Classical spins with Dzyaloshinskii–Moriya and single-ion terms on the kagome lattice, with J₁, D₁, J₂ and A

The infinite kagome lattice consists of the integer points (x, y) with x and y not both even, with metric R² = x² + xy + y². Each site has a classical unit vector S in three dimensions, and each pair of class 1 has the energy J₁ S·S′ + D₁ n·(S×S′) and each pair of class 2 has the energy J₂ S·S′. For the separation (x, y) from S to S′, n is the shortest integer vector along (x + y, −x, −y). Each site adds A(S_x + S_y + S_z)².

class | R² | example | pairs per site
1 | 1 | (1,0) to (0,1) | 2
2 | 3 | (−1,0) to (0,1) | 2

Bound the ground-state energy per site, E₀, for (J₁, D₁, J₂, A) = (−5, 6, 2, 3), (−6, 5, 2, 2), (5, −6, −2, −2) and (−5, 3, −3, −2).

Decimal bounds are rounded outwards (lower ones down, upper ones up). Gaps come from the printed bounds.

The Luttinger–Tisza method relaxes |S| = 1 on every site to ⟨|S|²⟩ = 1 on average. The energy is then a quadratic form in Fourier modes, so E₀ ≥ min λ(k), where λ is the lowest eigenvalue of Λ = ½ Σ M e^(ik·r), summed over the separations r from one sublattice to another, with M the matrix of a bond S·MS′ (and twice the single-ion matrix at r = 0). Here k·r = ux + vy, and the sublattices are those of (0,1), (1,0) and (1,1). The nonzero upper entries are
Λ(1x,1x) = Λ(1x,1y) = Λ(1x,1z) = Λ(1y,1y) = Λ(1y,1z) = Λ(1z,1z) = Λ(2x,2x) = Λ(2x,2y) = Λ(2x,2z) = Λ(2y,2y) = Λ(2y,2z) = Λ(2z,2z) = Λ(3x,3x) = Λ(3x,3y) = Λ(3x,3z) = Λ(3y,3y) = Λ(3y,3z) = Λ(3z,3z) = A
Λ(1x,2x) = Λ(1y,2y) = Λ(1z,2z) = J₁ cos(u−v) + J₂ cos(u+v)
Λ(1x,2y) = Λ(1x,2z) = D₁ i sin(u−v)
Λ(1x,3x) = Λ(1y,3y) = Λ(1z,3z) = J₁ cos u + J₂ cos(u−2v)
Λ(1x,3z) = Λ(1y,3z) = D₁ i sin u
Λ(1y,2x) = Λ(1z,2x) = −D₁ i sin(u−v)
Λ(1z,3x) = Λ(1z,3y) = −D₁ i sin u
Λ(2x,3x) = Λ(2y,3y) = Λ(2z,3z) = J₁ cos v + J₂ cos(2u−v)
Λ(2x,3y) = Λ(2z,3y) = −D₁ i sin v
Λ(2y,3x) = Λ(2y,3z) = D₁ i sin v

Symmetric points of the zone, with some exact eigenvalues, are:
k₁ = (0°, 0°): −J₁ − J₂ (×4), 3A − J₁ − J₂ (×2), 2J₁ + 2J₂ (×2), 2J₁ + 2J₂ + 3A
k₂ = (90°, 0°): J₁ − J₂, J₂ − J₁, and seven more
k₃ = (−60°, 60°): (J₁ − 2J₂)/2, and eight more

For (−5, 6, 2, 3), the largest singular value of M is √97 in class 1 and 2 in class 2, and the single-ion term is at least 0, so term by term E₀ ≥ −2·√97 − 2·2 ≥ −23.70.
In floating point, λ = −6, −12.4963, −11.7333 at the symmetric points. The least found is −12.4963, at k₂. A grid of N steps along each reciprocal period misses at most B(2π/N)²/8, where B sums bounds on Λ's second derivatives in those phases. With B = 16, the grids N = 8, 64, 8192 (refined only where needed, in interval arithmetic) each have the least λ = −12.49625, and so prove E₀ ≥ −13.8, −12.516, −12.4963, in 0.4 s. The eigenvector at (90°, 0°) would need |S|² = (0.64, 1.18, 1.18) on the sublattices.
Noncoplanar spins, optimized in the 12-site cell with periods (4,0), (0,4) (directions not listed), have energies per site, coupling by coupling, of (−3.45567, −9.61506, −1.36849, 2.04928) and E ≤ −12.3899. So −12.4963 ≤ E₀ ≤ −12.3899. Relative to the size of the upper bound, the gaps were 91% (terms) and 0.86% (Luttinger–Tisza).

For (−6, 5, 2, 2), the largest singular value of M is √86 in class 1 and 2 in class 2, and the single-ion term is at least 0, so term by term E₀ ≥ −2·√86 − 2·2 ≥ −22.55.
Here λ = −8, −12.3740, −11.4683 at the symmetric points. The least found is −12.5066, at k = (72.6°, 0°). With B = 31/2, the grids N = 8, 64, 8192 have the least λ = −12.4735, −12.5063, −12.50656, and so prove E₀ ≥ −13.7, −12.525, −12.5066, in 0.6 s. The eigenvector there would need |S|² = (0.78, 1.11, 1.11) on the sublattices.
Noncoplanar spins, optimized in the 36-site cell with periods (6,0), (−4,8) (directions not listed), have energies (−6.8195, −7.1856, −0.0823, 1.7135) and E ≤ −12.3739. So −12.5066 ≤ E₀ ≤ −12.3739. The gaps were 82% (terms) and 1.1% (Luttinger–Tisza).

For (5, −6, −2, −2), the largest singular value of M is √97 in class 1 and 2 in class 2, and the single-ion term is at least −6, so term by term E₀ ≥ −2·√97 − 2·2 − 6 ≥ −29.70.
Here λ = −9, −15.3459, −17.4591 at the symmetric points. The least found is −17.4591, at k₃. With B = 16, the grids N = 8, 64, 8192 have the least λ = −17.2505, −17.4555, −17.4591, and so prove E₀ ≥ −18.5, −17.475, −17.4592, in 0.1 s.
Noncoplanar spins, optimized in the 9-site cell with periods (2,2), (−2,4) (directions not listed), have energies (−2.9357, −4.9275, −3.1477, −5.1477) and E ≤ −16.1586. So −17.4592 ≤ E₀ ≤ −16.1586. The gaps were 84% (terms) and 8.0% (Luttinger–Tisza).

For (−5, 3, −3, −2), the largest singular value of M is √43 in class 1 and 3 in class 2, and the single-ion term is at least −6, so term by term E₀ ≥ −2·√43 − 2·3 − 6 ≥ −25.12.
Here λ = −22, −10.5574, −9.1329 at the symmetric points. The least found is −22, at k₁. With B = 13, the grids N = 8, 64, 8192 each have the least λ = −22, and so prove E₀ ≥ −23.1, −22.016, −22.0001.
Parallel spins along (1,1,1) have energies (−10, 0, −6, −6) and E = −22. So −22.0001 ≤ E₀ ≤ −22. The gaps were 14% (terms) and 0.00045% (Luttinger–Tisza, all from the grid and rounding).